A local energy with a node for a quadratic-plus-sextic potential in three dimensions

(a) A particle in three dimensions has H = −∇² + V with V = r⁶/4 − 4r² (ħ²/2m = 1). E₀ < E₁ < … are its levels among radial states. Bound the excited level E₁.
(b) E₀ < E₁ < … are its levels with angular momentum ℓ = 1. The rest is as in (a).

Bounds are rounded outwards (lower ones down, upper ones up). Gaps and percentages come from the rounded numbers as printed.

(a) Here ∇²ψ = ψ″ + 2ψ′/r, with weight r².

Let ξ = P exp(−∫W dr) have one node. States that vanish at ξ's node form a subspace of codimension one, on which Barta's argument works on each side, so E₁ ≥ inf U with U = Hξ/ξ = V + div W − W² + (2WP′ − ∇²P)/P and div W = W′ + 2W/r. W is chosen to cancel the pole, and primes mean d/dr.

Take P = r² − 7/4 and W = 24r³/49. Then
  2WP′ − ∇²P = 96r⁴/49 − 6 = (96r²/49 + 24/7)(r² − 7/4)
  V + div W − W² = 97r⁶/9604 − 76r²/49
  U = 97r⁶/9604 + 20r²/49 + 24/7
  U − 24/7 = 97r⁶/9604 + 20r²/49 ≥ 0
so E₁ ≥ 24/7 > 3.42.

Upper bound. The eigenvalues of H on any two-dimensional subspace, its Ritz values, lie above E₀ and E₁ in turn. Take φ = e^(−3r²/4) and the orthogonal χ = (r² − 1)φ. Matrix elements are taken as (g, Hh) = ∫(g′h′ + Vgh). Averaging over the normalized φ², ⟨rⁿ⁺²⟩/⟨rⁿ⟩ = (n + 3)/3, so ⟨r²⟩ = 1, ⟨r⁴⟩ = 5/3, ⟨r⁶⟩ = 35/9, ⟨r⁸⟩ = 35/3 and ⟨r¹⁰⟩ = 385/9. Then
  (φ, Hφ) = ⟨r⁶/4 − 7r²/4⟩ = 35/36 − 7/4 = −7/9
  (φ, Hχ) = ⟨r⁸/4 − r⁶/4 − 7r⁴/4 − 5r²/4⟩ = 35/12 − 35/36 − 35/12 − 5/4 = −20/9
  (χ, Hχ) = ⟨r¹⁰/4 − r⁸/2 − 3r⁶/2 − 5r⁴/2 + 33r²/4⟩ = 385/36 − 35/6 − 35/6 − 25/6 + 33/4 = 28/9
  ‖χ‖² = ⟨r⁴ − 2r² + 1⟩ = 5/3 − 2 + 1 = 2/3
The Ritz values solve (E + 7/9)(E − 14/3) = 200/27, so E₀ ≤ 35/18 − √((49/18)² + 200/27) = 35/18 − √4801/18 < −1.90 and E₁ ≤ 35/18 + √((49/18)² + 200/27) = 35/18 + √4801/18 < 5.80.

So 3.42 ≤ E₁ ≤ 5.80, a gap of 35% of the spacing E₁ − E₀ (6.78). Numerically (uncertified) E₁ ≈ 4.282. On the same scale the lower bound misses it by 13%, and the upper by 22%.

(b) Writing ψ = rYf(r), with Y a spherical harmonic, makes f a radial function in 5 dimensions, with ∇²f = f″ + 4f′/r and weight r⁴.

States that vanish at ξ's node form a subspace of codimension one, on which Barta's argument works on each side, so E₁ ≥ inf U with U = Hξ/ξ = V + div W − W² + (2WP′ − ∇²P)/P and div W = W′ + 4W/r.

Take P = r² − 5/2 and W = 2r³/5. Then
  2WP′ − ∇²P = 8r⁴/5 − 10 = (8r²/5 + 4)(r² − 5/2)
  V + div W − W² = 9r⁶/100 − 6r²/5
  U = 9r⁶/100 + 2r²/5 + 4
  U − 4 = 9r⁶/100 + 2r²/5 ≥ 0
so E₁ ≥ 4.

Upper bound. Take φ = r^(3/2) e^(−5r²/4) and the orthogonal χ = (r² − 8/5)φ. Averaging over the normalized φ², ⟨rⁿ⁺²⟩/⟨rⁿ⟩ = (n + 8)/5, so ⟨1/r²⟩ = 5/6, ⟨r²⟩ = 8/5, ⟨r⁴⟩ = 16/5, ⟨r⁶⟩ = 192/25, ⟨r⁸⟩ = 2688/125 and ⟨r¹⁰⟩ = 43008/625. Then
  (φ, Hφ) = ⟨r⁶/4 + 9r²/4 − 15/2 + 9/(4r²)⟩ = 48/25 + 18/5 − 15/2 + 15/8 = −21/200
  (φ, Hχ) = ⟨r⁸/4 − 2r⁶/5 + 9r⁴/4 − 161r²/10 + 69/4 − 18/(5r²)⟩ = 672/125 − 384/125 + 36/5 − 644/25 + 69/4 − 3 = −1003/500
  (χ, Hχ) = ⟨r¹⁰/4 − 4r⁸/5 + 289r⁶/100 − 247r⁴/10 + 5801r²/100 − 36 + 144/(25r²)⟩ = 10752/625 − 10752/625 + 13872/625 − 1976/25 + 11602/125 − 36 + 24/5 = 2982/625
  ‖χ‖² = ⟨r⁴ − 16r²/5 + 64/25⟩ = 16/5 − 128/25 + 64/25 = 16/25
The Ritz values solve (E + 21/200)(E − 1491/200) = 1006009/160000, so E₀ ≤ 147/40 − √((189/50)² + 1006009/160000) < −0.86 and E₁ ≤ 147/40 + √((189/50)² + 1006009/160000) < 8.22.

So 4.00 ≤ E₁ ≤ 8.22, a gap of 49% of the spacing E₁ − E₀ (8.59). Numerically (uncertified) E₁ ≈ 7.553. On the same scale the lower bound misses it by 41%, and the upper by 7.8%.